Traces of powers of H for an Ising model with transverse fields on some sites on a triangle with a tail

Each site has a spin ½ with Pauli matrices X, Y, Z, and a string is a product of these. From symmetries and four moments of the spectrum, bound the lowest eigenvalue E₀ of
  (a) H = −Z₁Z₂ − Z₁Z₃ − Z₂Z₃ − Z₃Z₄ − 3X₃ − X₄
  (b) H = −Z₁Z₂ − Z₁Z₃ − Z₂Z₃ − Z₃Z₄ − 2X₃
  (c) H = −Z₁Z₂ − Z₁Z₃ − Z₂Z₃ − Z₃Z₄ − X₂

Bounds are rounded outwards (lower ones down, upper ones up). Percentages come from the rounded numbers as printed.

(a) Let τ be the trace divided by 16, which picks out the constant term. Then τ(H) = 0 and τ(H²) = 1 + 1 + 1 + 1 + 9 + 1 = 14. The commuting pairs give
  2(−Z₁Z₂)(−Z₁Z₃) = 2Z₂Z₃
  2(−Z₁Z₂)(−Z₂Z₃) = 2Z₁Z₃
  2(−Z₁Z₂)(−Z₃Z₄) = 2Z₁Z₂Z₃Z₄
  2(−Z₁Z₂)(−3X₃) = 6Z₁Z₂X₃
  2(−Z₁Z₂)(−X₄) = 2Z₁Z₂X₄
  2(−Z₁Z₃)(−Z₂Z₃) = 2Z₁Z₂
  2(−Z₁Z₃)(−Z₃Z₄) = 2Z₁Z₄
  2(−Z₁Z₃)(−X₄) = 2Z₁Z₃X₄
  2(−Z₂Z₃)(−Z₃Z₄) = 2Z₂Z₄
  2(−Z₂Z₃)(−X₄) = 2Z₂Z₃X₄
  2(−3X₃)(−X₄) = 6X₃X₄
so H² = 14 + 2Z₂Z₃ + 2Z₁Z₃ + 2Z₁Z₂Z₃Z₄ + 6Z₁Z₂X₃ + 2Z₁Z₂X₄ + 2Z₁Z₂ + 2Z₁Z₄ + 2Z₁Z₃X₄ + 2Z₂Z₄ + 2Z₂Z₃X₄ + 6X₃X₄. Pairing equal strings, τ(H³) = −2 − 2 − 2 = −6 and τ(H⁴) = 14² + 2² + 2² + 2² + 6² + 2² + 2² + 2² + 2² + 2² + 2² + 6² = 304.

By Samuelson's inequality, a value taken by a fraction w of a list is within √(variance·(1/w − 1)) of its mean. With w = 1/16, E₀ ≥ −√(14·15) = −√210 ≥ −14.4914. But Z₁ and X₁X₂X₃X₄ commute with H and anticommute with each other, so every level is at least double. Then w = 1/8 and E₀ ≥ −7√2 ≥ −9.8995.

The same inequality holds for the spectrum of (H − 1)². For (H − a)², the mean is τ(H²) + a² and the variance is τ(H⁴) − τ(H²)² − 4aτ(H³) + 4a²τ(H²). Here the mean is 14 + 1 = 15 and the variance is 304 − 196 + 24 + 56 = 188. So (E₀ − 1)² ≤ 15 + √(188·7) = 15 + 2√329, and E₀ ≥ −6.1608.

The best mixed state proportional to (H − b)² has as its energy the lower root of τ(H²)x² − τ(H³)x − τ(H²)². From 14x² + 6x − 196 = 0, E₀ ≤ −3.9620. To do better, take these blocks side by side (unnormalized, with Z = 1 on ↑):
  |↑↑⟩ on sites 1 and 2, with ⟨Z₁⟩ = ⟨Z₂⟩ = ⟨Z₁Z₂⟩ = 1
  5|↑↑⟩ + 3|↑↓⟩ + 2|↓↑⟩ + 2|↓↓⟩ on sites 3 and 4, with ⟨X₃⟩ = 16/21, ⟨Z₃⟩ = 13/21, ⟨X₄⟩ = 19/21, ⟨Z₃Z₄⟩ = 8/21
A term's mean is the product of its parts' means in the blocks. This gives ⟨H⟩ = −1 − 13/21 − 13/21 − 8/21 − 3·(16/21) − 19/21 = −122/21 ≤ −5.8095.

Hence −6.1608 ≤ E₀ ≤ −5.8095, a gap of 6.0% of the trial energy's depth below the spectrum's mean (at 0). Numerically (uncertified) E₀ ≈ −5.8214, so the lower bound has 97% of the slack.

(b) Here τ(H²) = 1 + 1 + 1 + 1 + 4 = 8. The commuting pairs give
  2(−Z₁Z₂)(−Z₁Z₃) = 2Z₂Z₃
  2(−Z₁Z₂)(−Z₂Z₃) = 2Z₁Z₃
  2(−Z₁Z₂)(−Z₃Z₄) = 2Z₁Z₂Z₃Z₄
  2(−Z₁Z₂)(−2X₃) = 4Z₁Z₂X₃
  2(−Z₁Z₃)(−Z₂Z₃) = 2Z₁Z₂
  2(−Z₁Z₃)(−Z₃Z₄) = 2Z₁Z₄
  2(−Z₂Z₃)(−Z₃Z₄) = 2Z₂Z₄
so H² = 8 + 2Z₂Z₃ + 2Z₁Z₃ + 2Z₁Z₂Z₃Z₄ + 4Z₁Z₂X₃ + 2Z₁Z₂ + 2Z₁Z₄ + 2Z₂Z₄. Pairing equal strings, τ(H³) = −2 − 2 − 2 = −6 and τ(H⁴) = 8² + 2² + 2² + 2² + 4² + 2² + 2² + 2² = 104.

With w = 1/16, E₀ ≥ −√(8·15) = −2√30 ≥ −10.9545. Again every level is at least double. Then w = 1/8 and E₀ ≥ −2√14 ≥ −7.4834.

The same inequality holds for the spectrum of (H − 1/2)². Here the mean is 8 + 1/4 = 33/4 and the variance is 104 − 64 + 12 + 8 = 60. So (E₀ − 1/2)² ≤ 33/4 + √(60·7) = 33/4 + 2√105, and E₀ ≥ −4.8614.

From 8x² + 6x − 64 = 0, E₀ ≤ −3.2281. To do better, take these blocks side by side:
  |↑↑⟩ on sites 1 and 2, with ⟨Z₁⟩ = ⟨Z₂⟩ = ⟨Z₁Z₂⟩ = 1
  3|↑↑⟩ + |↓↑⟩ on sites 3 and 4, with ⟨X₃⟩ = 3/5, ⟨Z₃⟩ = ⟨Z₃Z₄⟩ = 4/5
This gives ⟨H⟩ = −1 − 4/5 − 4/5 − 4/5 − 2·(3/5) = −23/5 = −4.6.

Hence −4.8614 ≤ E₀ ≤ −4.6, a gap of 5.7% of the trial energy's depth below the spectrum's mean (at 0). Numerically E₀ ≈ −4.6056, so the lower bound has 98% of the slack.

(c) Here τ(H²) = 1 + 1 + 1 + 1 + 1 = 5. The commuting pairs give
  2(−Z₁Z₂)(−Z₁Z₃) = 2Z₂Z₃
  2(−Z₁Z₂)(−Z₂Z₃) = 2Z₁Z₃
  2(−Z₁Z₂)(−Z₃Z₄) = 2Z₁Z₂Z₃Z₄
  2(−Z₁Z₃)(−Z₂Z₃) = 2Z₁Z₂
  2(−Z₁Z₃)(−Z₃Z₄) = 2Z₁Z₄
  2(−Z₁Z₃)(−X₂) = 2Z₁X₂Z₃
  2(−Z₂Z₃)(−Z₃Z₄) = 2Z₂Z₄
  2(−Z₃Z₄)(−X₂) = 2X₂Z₃Z₄
so H² = 5 + 2Z₂Z₃ + 2Z₁Z₃ + 2Z₁Z₂Z₃Z₄ + 2Z₁Z₂ + 2Z₁Z₄ + 2Z₁X₂Z₃ + 2Z₂Z₄ + 2X₂Z₃Z₄. Pairing equal strings, τ(H³) = −2 − 2 − 2 = −6 and τ(H⁴) = 5² + 2² + 2² + 2² + 2² + 2² + 2² + 2² + 2² = 57.

With w = 1/16, E₀ ≥ −√(5·15) = −5√3 ≥ −8.6603. Again every level is at least double. Then w = 1/8 and E₀ ≥ −√35 ≥ −5.9161.

The same inequality holds for the spectrum of (H − 1/2)². Here the mean is 5 + 1/4 = 21/4 and the variance is 57 − 25 + 12 + 5 = 49. So (E₀ − 1/2)² ≤ 21/4 + √(49·7) = 21/4 + 7√7, and E₀ ≥ −4.3755.

From 5x² + 6x − 25 = 0, E₀ ≤ −2.9151. To do better, take these blocks side by side:
  4|↑↑⟩ + |↑↓⟩ on sites 1 and 2, with ⟨Z₁⟩ = 1, ⟨X₂⟩ = 8/17, ⟨Z₂⟩ = ⟨Z₁Z₂⟩ = 15/17
  |↑↑⟩ on sites 3 and 4, with ⟨Z₃⟩ = ⟨Z₃Z₄⟩ = 1
This gives ⟨H⟩ = −15/17 − 1 − 15/17 − 1 − 8/17 = −72/17 ≤ −4.2352.

Hence −4.3755 ≤ E₀ ≤ −4.2352, a gap of 3.3% of the trial energy's depth below the spectrum's mean (at 0). Numerically E₀ ≈ −4.2361, so the lower bound has over 99% of the slack.